Bose–Hubbard model on the square bilayer at fixed chemical potential: moment bootstrap

Each site of the infinite square bilayer (one layer directly above the other) holds any number of bosons, n = b†b. A site has 4 in-plane bonds and 1 interlayer bond.
H = −Σ_in-plane (b_i†b_j + h.c.) − 3 Σ_interlayer (b_i†b_j + h.c.) + 8 Σ n_i(n_i − 1).
Bound e, the lowest energy per site over all particle numbers.

Bounds and proved ranges are rounded outwards (lower ends down, upper ends up). Gaps come from the rounded bounds.

For a first lower bound, dropping (b_i − b_j)†(b_i − b_j) ≥ 0 from every bond leaves 8n(n − 1) − 7n on each site. For n = 0, 1, 2, … this convex function starts 0, −7, 2, 27, so e ≥ −7.

Trial states give the upper bounds −2.773 from a mean-field product with ⟨n⟩ = 0.73 and |⟨b⟩| = 0.76; −2.896 from a product of clusters of 4 sites.

The bootstrap works with the moments of a large periodic lattice's ground state, which stays a ground state when averaged over the space group, complex conjugation and the global phase. Let 1 be a neighbour of site 0 across an in-plane bond and 2 be a neighbour across an interlayer bond, and average over the choices. Then
e = 8⟨b†²b²⟩ − 4⟨b₀†b₁⟩ − 3⟨b₀†b₂⟩.
Minimizing this under constraints that the ground state obeys gives a lower bound. For any operators O, the matrix ⟨O†O′⟩ is positive (positivity), and ⟨[H, O]⟩ = 0 (stationarity). As no O can lower the energy, the matrix G(O, O′) = ½⟨O†[H, O′] + O′†[H, O]⟩ is positive too (stability). For example,
G(b, b) = −16⟨b†²b²⟩ + 4⟨b₀†b₁⟩ + 3⟨b₀†b₂⟩
G(b†, b†) = 32⟨n⟩ + 16⟨b†²b²⟩ − 4⟨b₀†b₁⟩ − 3⟨b₀†b₂⟩
G(n, n) = 4⟨b₀†b₁⟩ + 3⟨b₀†b₂⟩
G(b², b²) = −16⟨b†²b²⟩ − 32⟨b†³b³⟩ + 8⟨b₀†²b₀b₁⟩ + 6⟨b₀†²b₀b₂⟩
G(b†b², b†b²) = −16⟨b†²b²⟩ − 48⟨b†³b³⟩ − 16⟨b†⁴b⁴⟩ + 8⟨b₀†²b₀b₁⟩ + 6⟨b₀†²b₀b₂⟩ + 4⟨b₀†³b₀²b₁⟩ + 3⟨b₀†³b₀²b₂⟩
G(b†², b†²) = 32 + 256⟨n⟩ + 208⟨b†²b²⟩ + 32⟨b†³b³⟩ − 16⟨b₀†b₁⟩ − 12⟨b₀†b₂⟩ − 8⟨b₀†²b₀b₁⟩ − 6⟨b₀†²b₀b₂⟩
G(b, b†b²) = −16⟨b†²b²⟩ − 16⟨b†³b³⟩ + 4⟨b₀†²b₀b₁⟩ + 3⟨b₀†²b₀b₂⟩

The first rung is positivity for the operators 1, b₀², b₀³, and b, b† and n on site 0 and its 5 neighbours. Later rungs add stationarity and stability, which grow with the moments in use, and these groups of operators with their adjoints (not counting any that the first rung has):
hops (10 operators): b_i†b_j, n_j on bonds at site 0
far (24 operators): b within two steps
cubics (52 operators): b_i, n_i b_i, n_i b_j, b_i†b_j² on the hops' bonds
pairs (21 operators): b_i², b_i b_j there
quartics (31 operators): b_i†²b_i², b_i†²b_i b_j, n_i n_j there
integers: ⟨O†(n₀ − m)(n₀ − m − 1)O′⟩ is positive, for m = 0…3 and O of degree 2 or less
Each dual certificate is checked in interval arithmetic. Its residual is controlled by a priori bounds ⟨b†ᵏbᵏ⟩ ≤ 1.5, 0.63, 0.50, 0.41, … for k = 1, 2, …, which follow from G(bᵏ, bᵏ) ≥ 0.

Each row keeps the earlier constraints. Where there was a choice, the first column shows the gap that each candidate would leave, and the best was taken. Gaps to −2.896 are relative to the size of the best trial state's hopping energy, which is 4.12.
gap if added | added | moments | largest matrix | e ≥ | gap | seconds (other candidates excluded)
– | first rung | 13 | 7 | −7.001 | 100% | 0.03
– | stationarity and stability | 22 | 7 | −7.001 | 100% | 0.03
hops 24%, far 100%, cubics 16%, pairs 99%, quartics 98%, integers 100% | cubics | 98 | 32 | −3.561 | 16% | 0.08
hops 13%, far 14%, pairs 14%, quartics 14%, integers 13% | integers | 146 | 32 | −3.417 | 13% | 0.1
hops 11%, far 9.6%, pairs 13%, quartics 12% | far | 202 | 44 | −3.293 | 9.6% | 0.2
hops 9.3%, pairs 9.2%, quartics 9.1% | quartics | 254 | 44 | −3.271 | 9.1% | 0.3
hops 7.1%, pairs 8.6% | hops | 887 | 48 | −3.188 | 7.1% | 3
– | pairs | 887 | 48 | −3.186 | 7.0% | 3
The last rung has 86 stationarity equations. Its gap is 19% without stability, 9.7% without cubics, 9.5% without far, 9.1%* without quartics, 8.6% without hops, 7.6% without integers, 7.2% without stationarity and 7.1% without pairs. An asterisk means that the solver stalled short of the optimum, and the entry is the best that was certified with those constraints or some of them.

Some optimal moments of the first and last rungs follow. They are uncertified, and quantities at an optimum use their unrounded values. Extremizing a moment on the last rung, with the energy held below the best trial state's, proves a range for it. A dash marks a first-rung moment that isn't in e.
moment | first rung | last rung | proved range
⟨n⟩ | 1.00 | 0.77 | 0.65 to 0.89
⟨b†²b²⟩ | 0.00 | 0.15 | 0.08 to 0.20
⟨b₀†b₁⟩ | 1.00 | 0.60 | 0.44 to 0.66
⟨b₀†b₂⟩ | 1.00 | 0.65 | 0.51 to 0.72
⟨n₀n₁⟩ | – | 0.55 | 0.36 to 0.77
⟨b†³b³⟩ | – | 0.012 | 0.001 to 0.021
At the last optimum, G(b, b†b²)² ≤ G(b, b) G(b†b², b†b²) reads 0.770² ≤ 2.01 × 0.838. The density is strictly between 0 and 1, which excludes a Mott insulator of integer filling. In all, −3.186 ≤ e ≤ −2.896. Fitted to the last rung's moments, the operator A ≈ b₀ + 1.34n₀b₀ + 0.0011 Σ_in-plane b_j − 1.16 Σ_interlayer b_j − 0.016n₀ Σ_in-plane b_j − 0.089n₀ Σ_interlayer b_j + 0.16 Σ_in-plane n_j b_j − 1.32 Σ_interlayer n_j b_j has ⟨A†A⟩ = 0.0011 before rounding, against 0.77 for its first term alone, so its square is a nearly tight constraint.

With stationarity, stability, cubics, integers and far added, at other chemical potentials:
coefficient of Σ n | e ≥ | trial state's e | ⟨n⟩
4 | −0.80 | −0.61 | 0.27 to 0.54
−4 | −7.10 | −6.41 | 0.89 to 1.21
−8 | −12.03 | −10.94 | 1.10 to 1.49